LiH₃⁵⁺ as a trapezoid: a lower bound from the local energy of a combination of Slater functions

An electron moves around these fixed nuclei, with positions (x, y, z) in bohr:
  1: charge 3 at (−0.029, 0.033, 0)
  2: charge 1 at (−0.029, −0.467, 0)
  3: charge 1 at (0.406, 0.283, 0)
  4: charge 1 at (0.406, −0.717, 0)
E is the ground-state energy. In atomic units, without the constant repulsion between the nuclei, H = −∇²/2 + V, where V is the sum over the nuclei of −(charge)/(distance from the nucleus). Write Δ for ∇².
A variational calculation with many Gaussians gives E ≈ −9.441 (computed). The task is to prove a lower bound without a basis set.

Terms that are alike share a coefficient, and are written as sums:
  Σ is over all the nuclei
  Σ_A is over nucleus 1
  Σ_C is over nucleus 3
  Σ_D is over nucleus 4
  Σ_K is over the pair (1, 2), 0.50 apart
  Σ_L is over the pair (1, 3), 0.50 apart
  Σ_M is over the pair (2, 4), 0.50 apart
  Σ_N is over the pair (3, 4), 1.0 apart
Inside a sum, a is the electron's distance from the first nucleus and b from the second. So |∇a| = 1 and Δa = 2/a, and c = ∇a·∇b is the cosine of the angle between the directions to the two nuclei. Also r² = x² + y² + z².

For a positive function P, which may have cusps but no kink across a surface, the local energy of φ = P is
  W = Hφ/φ = V − ΔP/(2P).
For any state ψ, integration by parts gives ⟨ψ|H − W|ψ⟩ = ∫|∇ψ − ψ∇φ/φ|²/2 ≥ 0, so E ≥ inf W (Barta's inequality). If P is a linear combination of fixed functions, W ≥ a given bound is one linear constraint on the coefficients for each point, so the best bound comes from linear programs, and needs no integrals. Only a few constraints are active. Adding a multiple of f to P changes W at the rate ((V − W)f − Δf/2)/P. The sum of these rates, weighted by the active constraints' Lagrange multipliers, is the rate at which the best bound starts to change, so it gives the coefficient's sign. The exception is an f that outgrows P far away, as a negative coefficient would then make P negative. Limits are for ε → 0⁺. Where W diverges, the constraint is that its leading coefficient is not negative, and the rates are those of that coefficient. The rates use the printed coefficients. Multipliers and optimized values are only computed. The multipliers add up to 1, apart from those where W diverges, and negligible ones are left out. “Proved” means that P > 0 and W ≥ the bound were verified for all configurations by interval arithmetic on boxes, with 1/r as a coordinate far away, and with each pole bounded through its coefficient. Proved bounds are rounded down, and the gaps and their percentages come from the bounds and E as printed.

Far away, W tends to −k²/2 if P falls off as exp(−kr), so the bound can only approach E if k ≤ √(−2E) ≈ 4.35. Start with equal orbitals on all the nuclei, P = Σ(exp(−3.6a)). At a nucleus, W has a pole with coefficient 3.6/P minus the charge. For one nucleus of each kind:
  nucleus 1: P ≈ 1.374, coefficient −0.380
  nucleus 2: P ≈ 1.374, coefficient 1.620
  nucleus 3: P ≈ 1.236, coefficient 1.913
  nucleus 4: P ≈ 1.236, coefficient 1.913
A negative pole leaves W unbounded below, so this gives no bound.

Each new term comes from a scan of simple ones, with exponents and constants sized from the variational calculation. Every candidate in turn is added, with all the coefficients roughly optimized, and is set aside if that fails or makes them very large. One of the rest is picked by how close its bound comes to the computed E, with a penalty for a long formula. The other candidates shown are sampled afterwards, favouring those that gain, but leaving out any that beat it or nearly tie. Pairs of the candidates shown are tried too, though some may be skipped. A pair is kept only if it looks clearly better than those tried that include the term picked and have no tiny coefficient. The search also tries dropping a term that it added earlier. These tries are reported only when they are adopted.

Round 1. About 150 candidates are tried for a term βf, including these:
  f = y² exp(−6√(0.2 + r²)), Δf = (2 + 36r²y²/(0.2 + r²) + 6r²y²/((0.2 + r²)√(0.2 + r²)) − 42y²/√(0.2 + r²)) exp(−6√(0.2 + r²)).
  f = Σ_K((a + b)² exp(−1.8a − 1.8b)), Δf = Σ_K((4(a + b)/a − 3.6(a + b)²/a + 4(a + b)/b − 3.6(a + b)²/b + 4(1 + c) − 14.4(1 + c)(a + b) + 6.48(1 + c)(a + b)²) exp(−1.8a − 1.8b)). It outgrows P far away, so β ≥ 0.
  f = Σ_K(exp(−3.6a)/(1 + b)), Δf = Σ_K((−7.2/(a(1 + b)) + 12.96/(1 + b) − 2/(b(1 + b)²) + 7.2c/(1 + b)² + 2/(1 + b)³) exp(−3.6a)).
  f = Σ_A(exp(−3.6a)/(1 + a)), Δf = Σ_A((−7.2/(a(1 + a)) + 12.96/(1 + a) − 2/(a(1 + a)²) + 7.2/(1 + a)² + 2/(1 + a)³) exp(−3.6a)).
  f = Σ_N(exp(−1.8a − 3.6b)), Δf = Σ_N((−3.6/a − 7.2/b + 3.24(5 + 4c)) exp(−1.8a − 3.6b)).
  f = Σ_K(exp(−0.72a − 2.88b)), Δf = Σ_K((−1.44/a − 5.76/b + 0.5184(17 + 8c)) exp(−0.72a − 2.88b)).
  f = Σ_N(exp(−3.6a − 1.8b)), Δf = Σ_N((−7.2/a − 3.6/b + 3.24(5 + 4c)) exp(−3.6a − 1.8b)).
With all the coefficients optimized again:
  f | best β | bound
  y² exp(−6√(0.2 + r²)) | no bound
  Σ_K((a + b)² exp(−1.8a − 1.8b)) | no bound
  Σ_K(exp(−3.6a)/(1 + b)) | 5.7 | −11.9
  Σ_A(exp(−3.6a)/(1 + a)) | 3.9 | −12.5
  Σ_N(exp(−1.8a − 3.6b)) | no bound
  Σ_K(exp(−0.72a − 2.88b)) | −0.96 | −16.6
  Σ_N(exp(−3.6a − 1.8b)) | −5.0 | −37.1
Keep Σ_K(exp(−3.6a)/(1 + b)), so that P = Σ(exp(−3.6a)) + β Σ_K(exp(−3.6a)/(1 + b)).
With β = 6, E ≥ −11.9 is proved, which leaves a gap of 2.5 to the computed E.
At the optimum, the active constraint is:
  (1) (0.21, 0.13, 0), 0.25 from nucleus 3: multiplier 1

Round 2. About 150 candidates are tried for a term γf, including these:
  f = Σ_D(a exp(−6a)), Δf = Σ_D((2/a − 24 + 36a) exp(−6a)).
  f = Σ_K(exp(−3.6b)/(0.5 + a)), Δf = Σ_K((−7.2/(b(0.5 + a)) + 12.96/(0.5 + a) − 2/(a(0.5 + a)²) + 7.2c/(0.5 + a)² + 2/(0.5 + a)³) exp(−3.6b)).
  f = x exp(−3.6√(0.2 + r²))/(0.2 + r²), Δf = (−18x/((0.2 + r²)√(0.2 + r²)) − 10x/(0.2 + r²)² + 12.96r²x/(0.2 + r²)² + 18r²x/((0.2 + r²)²√(0.2 + r²)) + 8r²x/(0.2 + r²)³) exp(−3.6√(0.2 + r²)).
  f = Σ_K(exp(−1.8a − 1.8b)/(a + b)), Δf = Σ_K((−3.6/(a(a + b)) − 3.6/(b(a + b)) + 6.48(1 + c)/(a + b) − 2/(a(a + b)²) − 2/(b(a + b)²) + 7.2(1 + c)/(a + b)² + 4(1 + c)/(a + b)³) exp(−1.8a − 1.8b)).
  f = exp(−6√(0.2 + r²)), Δf = (36r²/(0.2 + r²) + 6r²/((0.2 + r²)√(0.2 + r²)) − 18/√(0.2 + r²)) exp(−6√(0.2 + r²)).
  f = Σ_M(a² exp(−3.6b)), Δf = Σ_M((6 − 7.2a²/b + 12.96a² − 14.4ac) exp(−3.6b)). It outgrows P far away, so γ ≥ 0.
With all the coefficients optimized again:
  f | rate at (1) | best γ | bound
  Σ_D(a exp(−6a)) | −0.024 | −2.9 | −11.82
  Σ_K(exp(−3.6b)/(0.5 + a)) | −0.40 | −0.74 | −11.55
  x exp(−3.6√(0.2 + r²))/(0.2 + r²) | 1.1 | 1.2 | −10.94
  Σ_K(exp(−1.8a − 1.8b)/(a + b)) | −0.65 | −0.47 | −11.57
  exp(−6√(0.2 + r²)) | 0.11 | 7.3 | −11.22
  Σ_M(a² exp(−3.6b)) | −0.052 | no gain (meaning under about 1% of what is left to gain)
Keep x exp(−3.6√(0.2 + r²))/(0.2 + r²), so that P = Σ(exp(−3.6a)) + β Σ_K(exp(−3.6a)/(1 + b)) + γx exp(−3.6√(0.2 + r²))/(0.2 + r²).
With γ = 1.2 and β = 7, E ≥ −10.95 is proved, which leaves a gap of 1.5.
At the optimum, the active constraints are:
  (1) (0.16, 0.23, 0), 0.25 from nucleus 3: multiplier 0.66
  (2) (−0.34, 0.13, 0), 0.33 from nucleus 1: multiplier 0.34

Round 3. About 150 candidates are tried for a term δf, including these:
  f = Σ_N(ab exp(−3a − 3b)), Δf = Σ_N((2a/b + 2b/a − 6a(2 + c) − 6b(2 + c) + 2c + 18ab(1 + c)) exp(−3a − 3b)).
  f = exp(−6√(0.5 + r²)), Δf = (36r²/(0.5 + r²) + 6r²/((0.5 + r²)√(0.5 + r²)) − 18/√(0.5 + r²)) exp(−6√(0.5 + r²)).
  f = Σ_C(exp(−3.6a)), Δf = Σ_C((12.96 − 7.2/a) exp(−3.6a)).
  f = Σ_K(exp(−1.8a − 1.8b)/(a + b)).
With all the coefficients optimized again:
  f | rates at (1), (2) | weighted sum | best δ | bound
  Σ_N(ab exp(−3a − 3b)) | −0.0054, −0.0037 | −0.0048 | no gain
  exp(−6√(0.5 + r²)) | 0.010, 0.025 | 0.015 | 32 | −10.63
  Σ_C(exp(−3.6a)) | 0.23, −0.15 | 0.10 | 0.21 | −10.93
  Σ_K(exp(−1.8a − 1.8b)/(a + b)) | −0.60, −0.44 | −0.55 | −0.46 | −10.70
Keep exp(−6√(0.5 + r²)), so that P = Σ(exp(−3.6a)) + β Σ_K(exp(−3.6a)/(1 + b)) + γx exp(−3.6√(0.2 + r²))/(0.2 + r²) + δ exp(−6√(0.5 + r²)).
With δ = 30, γ = 1.5 and β = 7, E ≥ −10.66 is proved, which leaves a gap of 1.2.
At the optimum, the active constraints are:
  (1) (0.32, −0.41, 0), 0.32 from nucleus 4: multiplier 0.54
  (2) (0.01, 0.19, 0), 0.16 from nucleus 1: multiplier 0.35
  (3) (−0.27, 0.13, 0), 0.26 from nucleus 1: multiplier 0.11

Round 4. So far k = 3.6. Try other values in P = Σ(exp(−ka)) + β Σ_K(exp(−ka)/(1 + b)) + γx exp(−k√(0.2 + r²))/(0.2 + r²) + δ exp(−6√(0.5 + r²)), optimizing the coefficients for each:
  k = 3.1: set aside (meaning that the optimization failed, or made a coefficient far larger)
  k = 3.4: set aside
  k = 3.6: −10.634
  k = 3.7: −10.632
  k = 4: −10.744
  k = 4.3: −11.309
Keep k = 3.7, so that P = Σ(exp(−3.7a)) + β Σ_K(exp(−3.7a)/(1 + b)) + γx exp(−3.7√(0.2 + r²))/(0.2 + r²) + δ exp(−6√(0.5 + r²)).
With δ = 40, γ = 1.6 and β = 6.6, E ≥ −10.65 is proved, which leaves a gap of 1.2.
At the optimum, the active constraints are:
  (1) (0.33, −0.4, 0), 0.33 from nucleus 4: multiplier 0.61
  (2) (0.01, 0.17, 0), 0.14 from nucleus 1: multiplier 0.27
  (3) (−0.28, 0.11, 0), 0.26 from nucleus 1: multiplier 0.12

Round 5. About 150 candidates are tried for a term ηf, including these:
  f = Σ_L(a² exp(−3.7b)), Δf = Σ_L((6 − 7.4a²/b + 13.69a² − 14.8ac) exp(−3.7b)). It outgrows P far away, so η ≥ 0.
  f = Σ_M((a − b) exp(−3.7a)), Δf = Σ_M((2/a − 7.4(a − b)/a − 2/b + 7.4(c − 1) + 13.69(a − b)) exp(−3.7a)).
  f = Σ_D(a exp(−6a)).
  f = Σ_K(a exp(−3.7b)), Δf = Σ_K((2/a − 7.4a/b + 13.69a − 7.4c) exp(−3.7b)). It outgrows P far away, so η ≥ 0.
  f = Σ_M(exp(−1.85a − 3.7b)), Δf = Σ_M((−3.7/a − 7.4/b + 3.4225(5 + 4c)) exp(−1.85a − 3.7b)).
  f = Σ_K((b − a) exp(−3.7b)), Δf = Σ_K((−2/a + 2/b − 7.4(b − a)/b + 7.4(c − 1) + 13.69(b − a)) exp(−3.7b)).
With all the coefficients optimized again:
  f | rates at (1), (2), (3) | weighted sum | best η | bound
  Σ_L(a² exp(−3.7b)) | −0.056, −0.22, −0.057 | −0.10 | no gain
  Σ_M((a − b) exp(−3.7a)) | 0.67, 0.13, 0.086 | 0.45 | 0.72 | −10.41
  Σ_D(a exp(−6a)) | 0.21, −0.017, −0.0092 | 0.12 | 1.9 | −10.47
  Σ_K(a exp(−3.7b)) | 0.12, −0.14, −0.12 | 0.021 | 2.0 | −10.61
  Σ_M(exp(−1.85a − 3.7b)) | 0.57, −0.052, −0.034 | 0.33 | 0.56 | −10.54
  Σ_K((b − a) exp(−3.7b)) | 0.11, −0.065, 0.061 | 0.057 | 0.45 | −10.62
Keep Σ_M((a − b) exp(−3.7a)), so that P = Σ(exp(−3.7a)) + β Σ_K(exp(−3.7a)/(1 + b)) + γx exp(−3.7√(0.2 + r²))/(0.2 + r²) + δ exp(−6√(0.5 + r²)) + η Σ_M((a − b) exp(−3.7a)).
With η = 0.7, δ = 50, γ = 1.8 and β = 8, E ≥ −10.43 is proved, which leaves a gap of 0.99.
At the optimum, the active constraints are:
  (1) (0.5, −0.32, 0), 0.41 from nucleus 4: multiplier 0.42
  (2) (0, 0.19, 0), 0.16 from nucleus 1: multiplier 0.36
  (3) (−0.38, −0.51, 0), 0.35 from nucleus 2: multiplier 0.15
  (4) (−0.27, 0.14, 0), 0.26 from nucleus 1: multiplier 0.07

Round 6. About 140 candidates are tried for a term ζf, including these:
  f = Σ_M(exp(−1.85a − 3.7b)).
  f = Σ_A(exp(−3.7a)/(1 + a)), Δf = Σ_A((−7.4/(a(1 + a)) + 13.69/(1 + a) − 2/(a(1 + a)²) + 7.4/(1 + a)² + 2/(1 + a)³) exp(−3.7a)).
  f = x exp(−3.7√(0.5 + r²))/(0.5 + r²), Δf = (−18.5x/((0.5 + r²)√(0.5 + r²)) − 10x/(0.5 + r²)² + 13.69r²x/(0.5 + r²)² + 18.5r²x/((0.5 + r²)²√(0.5 + r²)) + 8r²x/(0.5 + r²)³) exp(−3.7√(0.5 + r²)).
  f = Σ_N(exp(−5a − 5b)), Δf = Σ_N((−10/a − 10/b + 50 + 50c) exp(−5a − 5b)).
  f = Σ_K(exp(−3.7a − 1.85b)), Δf = Σ_K((−7.4/a − 3.7/b + 3.4225(5 + 4c)) exp(−3.7a − 1.85b)).
With all the coefficients optimized again:
  f | rates at (1), (2), (3), (4) | weighted sum | best ζ | bound
  Σ_M(exp(−1.85a − 3.7b)) | 0.021, −0.039, −0.11, −0.028 | −0.024 | no gain
  Σ_A(exp(−3.7a)/(1 + a)) | −0.13, 0.52, −0.11, 0.20 | 0.13 | 1.8 | −10.25
  x exp(−3.7√(0.5 + r²))/(0.5 + r²) | 0.096, 0, −0.084, −0.12 | 0.019 | no gain
  Σ_N(exp(−5a − 5b)) | 0.083, −0.0055, −0.0017, −0.0015 | 0.033 | 0.46 | −10.40
  Σ_K(exp(−3.7a − 1.85b)) | −0.10, −0.10, −0.058, −0.061 | −0.091 | −2.1 | −10.26
Keep Σ_A(exp(−3.7a)/(1 + a)), so that P = Σ(exp(−3.7a)) + β Σ_K(exp(−3.7a)/(1 + b)) + γx exp(−3.7√(0.2 + r²))/(0.2 + r²) + δ exp(−6√(0.5 + r²)) + η Σ_M((a − b) exp(−3.7a)) + ζ Σ_A(exp(−3.7a)/(1 + a)).
With ζ = 1.8, η = 0.5, δ = 66, γ = 1.4 and β = 3.2, E ≥ −10.27 is proved, which leaves a gap of 0.83.

So far, P = Σ(exp(−3.7a)) + 3.2 Σ_K(exp(−3.7a)/(1 + b)) + 1.4x exp(−3.7√(0.2 + r²))/(0.2 + r²) + 66 exp(−6√(0.5 + r²)) + 0.5 Σ_M((a − b) exp(−3.7a)) + 1.8 Σ_A(exp(−3.7a)/(1 + a))
gives E ≥ −10.27. The gap is 8.8% of the binding energy, −E.

The search went further. Those steps are left out, as each gained little or was not proved, but they did lead to a better bound. The best one proved is E ≥ −10.08, which leaves a gap of 0.64, and comes from
  P = Σ(exp(−3.7a)) + 3.4 Σ_K(exp(−3.7a)/(1 + b)) + 0.7x exp(−3.7√(0.2 + r²))/(0.2 + r²) + 45 exp(−6√(0.5 + r²)) + 0.5 Σ_M((a − b) exp(−3.7a)) + 1.4 Σ_A(exp(−3.7a)/(1 + a)) + 0.46 Σ_N((b² − a²) exp(−6b)) − 2 Σ_L((a − b)² exp(−1.85a − 1.85b)).